Contact wells on a line

(a) A particle on the line has H = −d²/dx² − Σgᵢδ(x − xᵢ) (ħ²/2m = 1), with g = (3, 2, 2, 3) at the points 0, 1, 3, 5. Enclose the lowest energy E₀.
(b) As in (a), with g = (3, 2, 3, 3).

Bounds are rounded outwards (lower ones down, upper ones up). Gaps and percentages come from the rounded numbers as printed.

(a) At fixed values v on the wells, the least ∫(ψ′² + κ²ψ²) is κv·Mv. A stretch of length L adds coth κL to M's diagonal at both ends and −1/sinh κL between them, and a half-line adds 1. So E₀ ≥ −κ² exactly when κM − diag g ≥ 0, and as no off-diagonal entry is positive it is enough that κ(Mv)ᵢ ≥ gᵢvᵢ for one positive v. Rational e^κ makes M rational.

κ = ln 6 gives (coth, 1/sinh) = (37/35, 12/35) for L = 1 and (1297/1295, 72/1295) for L = 2. With v = (1, 1, 1, 1),
  (12/7) ln 6 ≥ 3, as (Mv)₁ = 72/35 − 12/35 = 12/7
  (430/259) ln 6 ≥ 2, as (Mv)₂ = −12/35 + 2666/1295 − 72/1295 = 430/259
  (70/37) ln 6 ≥ 2, as (Mv)₃ = −72/1295 + 2594/1295 − 72/1295 = 70/37
  (72/37) ln 6 ≥ 3, as (Mv)₄ = −72/1295 + 2592/1295 = 72/37
so E₀ ≥ −ln²6 > −3.211.

κ = ln 5 gives (coth, 1/sinh) = (13/12, 5/12) for L = 1 and (313/312, 25/312) for L = 2. With v = (16, 8, 1, 1),
  30 ln 5 ≥ 48, as (Mv)₁ = 100/3 − 10/3 = 30
  (3103/312) ln 5 ≥ 16, as (Mv)₂ = −20/3 + 217/13 − 25/312 = 3103/312
  (401/312) ln 5 ≥ 2, as (Mv)₃ = −25/39 + 313/156 − 25/312 = 401/312
  (25/13) ln 5 ≥ 3, as (Mv)₄ = −25/312 + 625/312 = 25/13
so E₀ ≥ −ln²5 > −2.591.

κ = ln(9/2) gives (coth, 1/sinh) = (85/77, 36/77) for L = 1 and (6577/6545, 648/6545) for L = 2. Then v = (1, 1, 0, 0) has Mv = (18/11, 10742/6545, −648/6545, 0), and κv·Mv = (18/11 + 10742/6545) ln(9/2) < 3 + 2 = Σgv². So E₀ ≤ −ln²(9/2) < −2.262.

So −2.591 ≤ E₀ ≤ −2.262, a gap of 13% of |E₀|. Numerically (uncertified) E₀ ≈ −2.5675. On the same scale the lower bounds −3.211 and −2.591 miss it by 25% and 0.92%, and the upper by 12%.

(b) κ = ln(11/2) gives (coth, 1/sinh) = (125/117, 44/117) for L = 1 and (14657/14625, 968/14625) for L = 2. With v = (3, 2, 1, 1),
  (638/117) ln(11/2) ≥ 9, as (Mv)₁ = 242/39 − 88/117 = 638/117
  (43096/14625) ln(11/2) ≥ 4, as (Mv)₂ = −44/39 + 20188/4875 − 968/14625 = 43096/14625
  (5282/2925) ln(11/2) ≥ 3, as (Mv)₃ = −1936/14625 + 29314/14625 − 968/14625 = 5282/2925
  (242/125) ln(11/2) ≥ 3, as (Mv)₄ = −968/14625 + 29282/14625 = 242/125
so E₀ ≥ −ln²(11/2) > −2.91.

κ = ln 5 gives (coth, 1/sinh) = (13/12, 5/12) for L = 1 and (313/312, 25/312) for L = 2. Then v = (4, 2, 2, 1) has Mv = (15/2, 61/26, 1177/312, 575/312), and κv·Mv = (30 + 61/13 + 1177/156 + 575/312) ln 5 < 48 + 8 + 12 + 3 = Σgv². So E₀ ≤ −ln²5 < −2.59.

So −2.91 ≤ E₀ ≤ −2.59, a gap of 12% of |E₀|. Numerically (uncertified) E₀ ≈ −2.597. On the same scale the lower bound misses it by 12%, and the upper by 0.27%.